Onsager's lower bound for Bi¹⁶⁺

The bismuth ion Bi¹⁶⁺ has 67 electrons and a fixed nucleus, with H = Σᵢ(−½∇ᵢ² − 83/rᵢ) + W (continuum, nonrelativistic, atomic units), where W sums 1/rᵢⱼ over 2211 pairs. Bound its lowest energy E by replacing W with a one-electron potential.

Bounds are rounded outwards (lower ones down, upper ones up). Gaps and percentages come from the printed numbers.

The Hartree–Fock determinant [Kr] 4d¹⁰ 4f¹⁴ 5s² 5p⁵ ²P° gives E ≤ −20011. Its repulsion, 6771, is a spherical Hartree energy of 7125 less X = 354 for exchange and self-interaction. Dropping W leaves hydrogenic shells with 2, 8, 18, 32 and 7 electrons, so E ≥ −83²(2/2 + 8/8 + 18/18 + 32/32 + 7/50) ≥ −28521.

Smear each electron into a unit cloud ∝ exp(−|x − xᵢ|²/s²). By Newton's theorem two clouds repel by at most 1/rᵢⱼ, and the 67 clouds minus any screening charge σ have positive Coulomb energy, a square that we drop. If σ is a sum of Gaussians with charges q and radii a,

W ≥ Σᵢu(rᵢ) − D,  u(r) = Σq erf(r/√(a² + s²))/r − 1/(√(2π)s),  D = ΣΣqq′/√(π(a² + a′²)).

The electrons are now independent, so E is at least the sum of the 67 lowest levels of −½∇² − 83/r + u, less D. One Gaussian, with q = 54.8, a = 0.2 and s = 0.056, makes u = 54.8 erf(r/√0.043136)/r − 1/(0.056√(2π)) and D = 54.8²/(0.2√(2π)) ≤ 5990.20. Sturm counts bound the levels from below, per electron: 1s² −3154.90, 2s² −583.84, 2p⁶ −580.16, 3s² −149.99, 3p⁶ −144.00, 3d¹⁰ −130.85, 4s² −57.28, 4p⁶ −53.69, 4d¹⁰ −46.12, 4f¹⁴ −34.11, 5s² −34.08, 5p⁵ −32.54, so E ≥ −15037.22 − 5990.20 ≥ −21028.

Mean radii run from 0.018 to 0.90, so let each electron take, at each r, the allowed s that makes u largest. Each row refits the parameters (the first four rows start from the later ones), and its gap is measured from −20011.

Gaussians in σ | total charge | allowed widths | E ≥ | gap | gap/X | seconds
1 | 54.8 | 0.056 | −21028 | 1017 | 2.87 | 0.7
5 | 67.03 | 0.045 | −20681 | 670 | 1.89 | 0.7
5 | 67 | 0.027, 0.087 | −20464 | 453 | 1.28 | 0.9
5 | 67.05 | 0.021, 0.048, 0.12 | −20408 | 397 | 1.12 | 1
1 | 52.9 | all | −20839 | 828 | 2.34 | 0.5
2 | 63.5 | all | −20397 | 386 | 1.09 | 0.7
3 | 65.3 | all | −20359 | 348 | 0.983 | 2
4 | 66.5 | all | −20354 | 343 | 0.969 | 3
5 | 66.9 | all | −20353 | 342 | 0.966 | 4

Of the first row's gap, more Gaussians alone remove 34%, free widths alone 19%, and both 66%.

With the single width 0.045, (q, a) = (0.83, 0.048), (5.2, 0.057), (15.7, 0.12), (31.7, 0.32), (13.6, 0.66) gives D ≤ 6720.88 and, per electron, the lower bounds 1s² −3090.13, 2s² −545.00, 2p⁶ −534.80, 3s² −142.87, 3p⁶ −135.16, 3d¹⁰ −117.73, 4s² −46.51, 4p⁶ −42.83, 4d¹⁰ −35.31, 4f¹⁴ −24.81, 5s² −23.35, 5p⁵ −21.96, so E ≥ −13960.00 − 6720.88 ≥ −20681.

The last row's (q, a) = (1.6, 0.017), (5.3, 0.047), (15, 0.12), (32.6, 0.32), (12.4, 0.68) gives D ≤ 7026.20 (the unrounded sum of self-energies near 60.1, 238, 748, 1325, 90.2 and cross terms near 191, 223, 184, 32.9, 696, 603, 109, 1615, 304, 607). At a few radii, with one term for each Gaussian and the smeared electron's self-energy last, adding the terms as rounded:

r | best s | u(r) | screened charge 83 − ru
0.01 | 0.012 | 81 + 122 + 140 + 115 + 21 − 33 = 446 | 78.5
0.03 | 0.018 | 49 + 106 + 137 + 114 + 21 − 22 = 405 | 70.9
0.1 | 0.038 | 16.0 + 52.0 + 110.8 + 110.6 + 20.4 − 10.5 = 299.3 | 53.1
0.3 | 0.089 | 5.3 + 17.7 + 49.8 + 86.8 + 19.2 − 4.5 = 174.3 | 30.7
1 | 0.34 | 1.60 + 5.30 + 15.00 + 32.52 + 11.62 − 1.17 = 64.87 | 18.1

Its lowest levels, beside those of the bare nucleus:

subshell | electrons | −83²/2n² | level ≥ | running sum
1s | 2 | −3445 | −3016.43 | −6032.86
2s | 2 | −861 | −525.51 | −7083.88
2p | 6 | −861 | −508.46 | −10134.64
3s | 2 | −383 | −137.48 | −10409.60
3p | 6 | −383 | −129.03 | −11183.78
3d | 10 | −383 | −112.91 | −12312.88
4s | 2 | −215 | −41.57 | −12396.02
4p | 6 | −215 | −37.74 | −12622.46
4d | 10 | −215 | −30.54 | −12927.86
4f | 14 | −215 | −20.63 | −13216.68
5s | 2 | −138 | −16.74 | −13250.16
5p | 5 | −138 | −15.24 | −13326.36

So E ≥ −13326.36 − 7026.20 ≥ −20353, and the gap of 342 is 1.7% of the upper bound's size and 5.1% of the repulsion. Deleting each Gaussian in turn, without refitting, costs 59, 310, 1063, 1613 and 98.

Evaluating each step in the determinant splits the gap (uncertified):

source | first row | last row
smearing | 427 | 148
square: clouds about their spherical mean | 255 | 190
square: that mean minus σ | 271 | 1
the rest: orbital relaxation, mesh and rounding | 64 | 3

The hole energy, u minus the potential of σ, stands in for exchange. Per electron:

orbital | ⟨r⟩ | s there | exchange | hole energy | ratio
1s | 0.018 | 0.014 | −29.1 | −44.7 | 1.5
2s | 0.077 | 0.032 | −12.1 | −21.0 | 1.7
2p | 0.065 | 0.028 | −12.0 | −23.3 | 1.9
3s | 0.19 | 0.061 | −6.13 | −11.1 | 1.8
3p | 0.18 | 0.058 | −5.99 | −11.7 | 2.0
3d | 0.16 | 0.053 | −5.82 | −12.3 | 2.1
4s | 0.42 | 0.12 | −3.26 | −5.87 | 1.8
4p | 0.42 | 0.12 | −3.10 | −5.91 | 1.9
4d | 0.42 | 0.12 | −2.81 | −5.82 | 2.1
4f | 0.42 | 0.12 | −2.37 | −5.55 | 2.3
5s | 0.86 | 0.28 | −1.14 | −2.56 | 2.2
5p | 0.90 | 0.30 | −0.993 | −2.46 | 2.5

Summed over the determinant's electrons, hole energies overshoot exchange by 31, 86, 109, 97 and 10 in shells n = 1, 2, 3, 4 and 5. The gap is 24 times the 5p orbital's binding energy, 14.4, far too coarse for ionization energies.